The best order of 5 unequal line charges in a linear harmonic trap

5 classical particles move on the x axis: 1 of kind A (charge q = 1, trap energy 2x²), 2 of kind B (charge q = 2, trap energy x²), 1 of kind C (charge q = 2, trap energy 1.5x²) and 1 of kind D (charge q = 4, trap energy 1.5x²). A pair at distance r adds −qq′ ln r. Find the order in the ground state, and enclose its energy E₀.

Bounds, including the cost of other orders, are rounded outwards (lower ones down, upper ones up), and the closest rival's energy down and its slack up. Percentages come from the printed bounds.

Clusters first. Write each trap energy as kx²/2. The k total 14, so Lagrange's identity bounds the trap energy below by Σ_pairs kk′r²/28, and each pair can be minimized alone.
pair | number | energy | best r | minimum
AB | 2 | (2/7)r² − 2 ln r | 1.871 | −0.2528
AC | 1 | (3/7)r² − 2 ln r | 1.528 | 0.1527
AD | 1 | (3/7)r² − 4 ln r | 2.16 | −1.0809
BB | 1 | (1/7)r² − 4 ln r | 3.742 | −3.2781
BC | 2 | (3/14)r² − 4 ln r | 3.055 | −2.4672
BD | 2 | (3/14)r² − 8 ln r | 4.32 | −7.7070
CD | 1 | (9/28)r² − 8 ln r | 3.528 | −6.0851
So E₀ ≥ −31.15. The sum of a triple's three such pair energies has the minimum (certified as below) BAB −3.784 (×1), BAC −2.545 (×2), BAD −9.025 (×2), CAD −7.007 (×1), BCB −7.523 (×1), BBD −16.859 (×1), BCD −15.417 (×2). Each pair lies in 3 triples, and dividing the total by 3 gives E₀ ≥ −29.72. The 5 clusters of 4, divided by 3, give −26.96.

In a fixed order each pair energy is convex in x′ − x, so it lies above its tangent at trial positions, a constant force qq′/r. The particles then decouple. With G the net force on one from the others, minimizing kx²/2 − Gx gives E ≥ E_trial − Σ (kx − G)²/(2k) for that whole order. Take BBACD at −3, −1.5, −0.3, 0.6, 2.8. For each later particle, a row gives the distance, the pair energy and the force on that particle.
B₁ | 1.5, −1.6219, 2.6667 | 2.7, −1.9865, 0.7407 | 3.6, −5.1237, 1.1111 | 5.8, −14.0629, 1.3793
B₂ | 1.2, −0.3646, 1.6667 | 2.1, −2.9677, 1.9048 | 4.3, −11.6689, 1.8605
A₃ | 0.9, 0.2107, 2.2222 | 3.1, −4.5256, 1.2903
C₄ | 2.2, −6.3077, 3.6364
particle | G | kx | slack
B₁ | −5.8978 | −6 | 0.00261
B₂ | −2.7653 | −3 | 0.0138
A₃ | −1.1051 | −1.2 | 0.00113
C₄ | 1.6017 | 1.8 | 0.00655
D₅ | 8.1665 | 8.4 | 0.00909
The rows' pair energies sum to −22.795 − 15.0012 − 4.3149 − 6.3077, and the trap adds 23.7300. The minimum for BBACD is therefore in [−24.722, −24.688].

trial for BBACD | lower | upper | gap/(Σ_pairs qq′)
equal spacing 1.4 from −3.1, matched to the equilibrium | −29.5 | −22.8 | 15%
equilibrium rounded to 0.1 | −24.722 | −24.688 | 0.074%
equilibrium rounded to 0.01 | −24.70324 | −24.70301 | 0.00050%
equilibrium rounded to 0.001 | −24.7031101 | −24.7031084 | 3.7×10⁻⁶%
Here Σ_pairs qq′ = 46. Measured from the final upper bound, the cluster bounds leave 14%, 11% and 4.9%.

The closest rival, BBCAD, taken at −3.1, −1.6, −0.3, 0.5, 2.6, has the unbalanced forces 0.146, −0.067, 0.147, 0.103, 0.172, so it can't go below its energy less its slack, −24.335 − 0.017 = −24.352. Certifying all 30 orders (up to reflection) at their equilibria, in interval arithmetic, took 0.02 s. The table has the lowest 14 and the highest two.
rank | order | spacings | E, at least
1 | BBACD | 1.51, 1.17, 0.87, 2.18 | −24.7031093
2 | BBCAD | 1.47, 1.32, 0.80, 2.11 | −24.345
3 | BCABD | 1.65, 1.01, 0.93, 2.09 | −24.047
4 | BCBAD | 1.61, 1.14, 0.78, 2.11 | −23.31
5 | BACBD | 1.71, 0.65, 1.19, 2.07 | −22.24
6 | BABCD | 1.69, 0.61, 1.15, 2.16 | −22.02
7 | BCADB | 1.66, 1.04, 1.44, 1.92 | −21.88
8 | CBABD | 1.16, 1.05, 0.94, 2.09 | −21.43
9 | CBBAD | 1.12, 1.20, 0.77, 2.12 | −20.59
10 | BACDB | 1.72, 0.66, 1.71, 1.89 | −19.99
11 | CABBD | 1.26, 0.64, 1.20, 2.06 | −19.36
12 | BDABC | 1.91, 1.45, 1.08, 1.16 | −19.21
13 | BBADC | 1.50, 1.22, 1.32, 1.54 | −18.83
14 | BADCB | 1.76, 0.95, 1.58, 1.62 | −18.43
29 | ABBDC | 0.43, 1.05, 1.66, 1.48 | −9.46
30 | ABDBC | 0.43, 1.46, 1.63, 1.10 | −8.96
The first equilibrium's energy is at most −24.7031092. So −24.7031093 ≤ E₀ ≤ −24.7031092, and the ground state is BBACD. Any inequivalent order costs at least 0.35 more, about 0.76% of Σ_pairs qq′.